Ground-state bootstrap of a triangle of quartic oscillators with a tail

On the whole of ℝ⁴, with ħ = 1, H = ½(p_x² + p_y² + p_z² + p_w²) + V and
  V = (x² + y² + z² + w²) + 0.5(x⁴ + y⁴ + z⁴ + w⁴) + (xy + xz + yz + zw).
Bound the ground energy E₀ on both sides.

Bounds, including derived ones, are rounded outwards (lower ones down, upper ones up). Widths and growth factors come from the printed numbers, and keep two significant digits.

Expanded, V = 0.5x⁴ + 0.5y⁴ + 0.5z⁴ + 0.5w⁴ + x² + xy + xz + y² + yz + z² + zw + w². The ground state is invariant under (x, y, z, w) → (−x, −y, −z, −w) and (x, y) → (y, x). The partial derivatives of V are
  V_x = 2x³ + 2x + y + z
  V_y = 2y³ + x + 2y + z
  V_z = 2z³ + x + y + 2z + w
  V_w = 2w³ + z + 2w
Stationarity, ⟨[H, O]⟩ = 0, gives
  O = xp_x: ⟨p_x²⟩ = 2⟨x⁴⟩ + 2⟨x²⟩ + ⟨xy⟩ + ⟨xz⟩
  O = zp_z: ⟨p_z²⟩ = 2⟨z⁴⟩ + ⟨xz⟩ + ⟨yz⟩ + 2⟨z²⟩ + ⟨zw⟩
  O = wp_w: ⟨p_w²⟩ = 2⟨w⁴⟩ + ⟨zw⟩ + 2⟨w²⟩
  O = xp_z − zp_x: −2⟨x³z⟩ + 2⟨xz³⟩ + ⟨x²⟩ + ⟨xy⟩ + ⟨xw⟩ − ⟨yz⟩ − ⟨z²⟩ = 0
  O = xp_w − wp_x: −2⟨x³w⟩ + 2⟨xw³⟩ + ⟨xz⟩ − ⟨yw⟩ − ⟨zw⟩ = 0
  O = yp_z − zp_y: −2⟨y³z⟩ + 2⟨yz³⟩ + ⟨xy⟩ − ⟨xz⟩ + ⟨y²⟩ + ⟨yw⟩ − ⟨z²⟩ = 0
So E₀ = ⟨ε⟩, with ε = 1.5x⁴ + 1.5y⁴ + 1.5z⁴ + 1.5w⁴ + 2x² + 2xy + 2xz + 2y² + 2yz + 2z² + 2zw + 2w².

Every state has ⟨O†O⟩ ≥ 0, and the ground state also has ⟨O†[H, O]⟩ ≥ 0, as O cannot lower its energy. For O = ∂_x + W, with a polynomial W, these are ⟨P⟩ ≥ 0 and ⟨N⟩ ≥ 0, where
  P = xV_x + W² − W_x, N = ½V_xx − 2WV_x + 0.5|∇W|², and likewise in the other variables.

From below:
  O = ∂_x + 1.6x + 0.3y + 0.3z: P₁ = 2x⁴ + 4.56x² + 1.96xy + 1.96xz + 0.09y² + 0.18yz + 0.09z² − 1.6
  O = ∂_y + 0.3x + 1.6y + 0.3z: P₂ = 2y⁴ + 0.09x² + 1.96xy + 0.18xz + 4.56y² + 1.96yz + 0.09z² − 1.6
  O = ∂_z + 0.3x + 0.3y + 1.5z + 0.3w: P₃ = 2z⁴ + 0.09x² + 0.18xy + 1.9xz + 0.18xw + 0.09y² + 1.9yz + 0.18yw + 4.25z² + 1.9zw + 0.09w² − 1.5
  O = ∂_w + 0.3z + 1.6w: P₄ = 2w⁴ + 0.09z² + 1.96zw + 4.56w² − 1.6
  ε − 0.5P₁ − 0.5P₂ − 0.5P₃ − 0.5P₄ = 0.5x⁴ + 0.5y⁴ + 0.5z⁴ + 0.5w⁴ − 0.37x² − 0.05xy − 0.02xz − 0.09xw − 0.37y² − 0.02yz − 0.09yw − 0.26z² + 0.07zw − 0.325w² + 3.15
This is 2.81 plus a sum of squares, whose exact Gram matrix has size 11.
Hence E₀ ≥ 2.81.

From above:
  O = ∂_x + 2.2x: N₅ = −8.8x⁴ − 5.8x² − 4.4xy − 4.4xz + 3.42
  O = ∂_y + 2.2y: N₆ = −8.8y⁴ − 4.4xy − 5.8y² − 4.4yz + 3.42
  O = ∂_z + 2.3z − 0.1w: N₇ = −9.2z⁴ + 0.4z³w − 4.6xz + 0.2xw − 4.6yz + 0.2yw − 6.2z² − 4.2zw + 0.2w² + 3.65
  O = ∂_w − 0.1z + 2.2w: N₈ = 0.4zw³ − 8.8w⁴ + 0.2z² − 4zw − 5.8w² + 3.425
  −ε − 0.25N₅ − 0.25N₆ − 0.24N₇ − 0.26N₈ = 0.7x⁴ + 0.7y⁴ + 0.708z⁴ − 0.096z³w − 0.104zw³ + 0.788w⁴ − 0.55x² + 0.2xy + 0.204xz − 0.048xw − 0.55y² + 0.204yz − 0.048yw − 0.564z² + 0.048zw − 0.54w² − 3.4765
This is −4.04 plus a sum of squares, whose exact Gram matrix has size 11.
Hence E₀ ≤ 4.04.

Give weight 1 to x, y, z and w and weight 2 to each momentum. Both conditions, for all O up to a total weight, and stationarity, for products of two such O, form a semidefinite program in the moments. Its least and greatest ⟨H⟩ bound E₀, and its duals are checked exactly. The width between the bounds is relative to the zero-point energy, E₀ − min V ≈ 3.28.

constraints | free moments | lower | upper | width | seconds
⟨V⟩ with position moments only | 29 | −0.0001 | none | — | 0.05
weight 2, without ⟨O†[H, O]⟩ ≥ 0 | 26 | 2.93 | none | — | 0.06
weight 2 (19 operators) | 26 | 2.93 | 3.88 | 0.29 | 0.1
weight 3 (55 operators) | 88 | 3.2810 | 3.307 | 0.0079 | 0.9
weight 4 (140 operators) | 228 | 3.2826109 | 3.28279 | 5.5×10⁻⁵ | 17

Trial states give E₀ ≤ 3.356 (Hartree product) and E₀ ≤ 3.2826163 (15 oscillator states a variable). The bootstrap's upper bound passes the first at weight 3.

With constraints left out at weight 3, each bound's distance from the opposite end of the best interval, [3.2826109, 3.2826163], grows by the factor in brackets:

restriction | lower | upper
no O above weight 2 mixes variables | 3.2796 (×1.9) | 3.311 (×1.2)
⟨O†[H, O]⟩ ≥ 0 only to weight 2, stationarity kept | 2.93 (×220) | 3.88 (×24)
⟨O†O⟩ only to weight 2 | 2.93 (×220) | 3.88 (×24)
no O of weight 3 acts on z | 3.189 (×58) | 3.45 (×6.9)
no O of weight 3 acts on w | 3.198 (×52) | 3.43 (×6.0)

The same constraints bound other means. The further columns are uncertified.

mean of | certified at weight 3 | a loose optimum at weight 2, without ⟨O†[H, O]⟩ ≥ 0 | Hartree product state
x² | [0.2751, 0.2807] | 0.3362 | 0.27
z² | [0.2823, 0.2898] | 0.36 | 0.27
w² | [0.2711, 0.2763] | 0.33 | 0.27
xy | [−0.0351, −0.0305] | −0.050 | 0 within 10⁻⁴
zw | [−0.0449, −0.0399] | −0.074 | 0 within 10⁻⁴
yw | [0.0059, 0.0090] | 0.016 | 0 within 10⁻⁴
x⁴ | [0.2192, 0.2275] | 0.1130 | 0.20
p_x² | [0.9307, 0.9402] | 0.79 | 0.94

The loose optimum has ⟨x⁴⟩/⟨x²⟩² = 1.00, as if |x| took a single value, while the true ratio is in [2.78, 3.01]. The covariance of x and y is in [−0.0351, −0.0305], so they are anticorrelated. The variance of z is at least 0.282, so the dipole sum rule makes its polarizability at least 4 × 0.282² ≥ 0.318.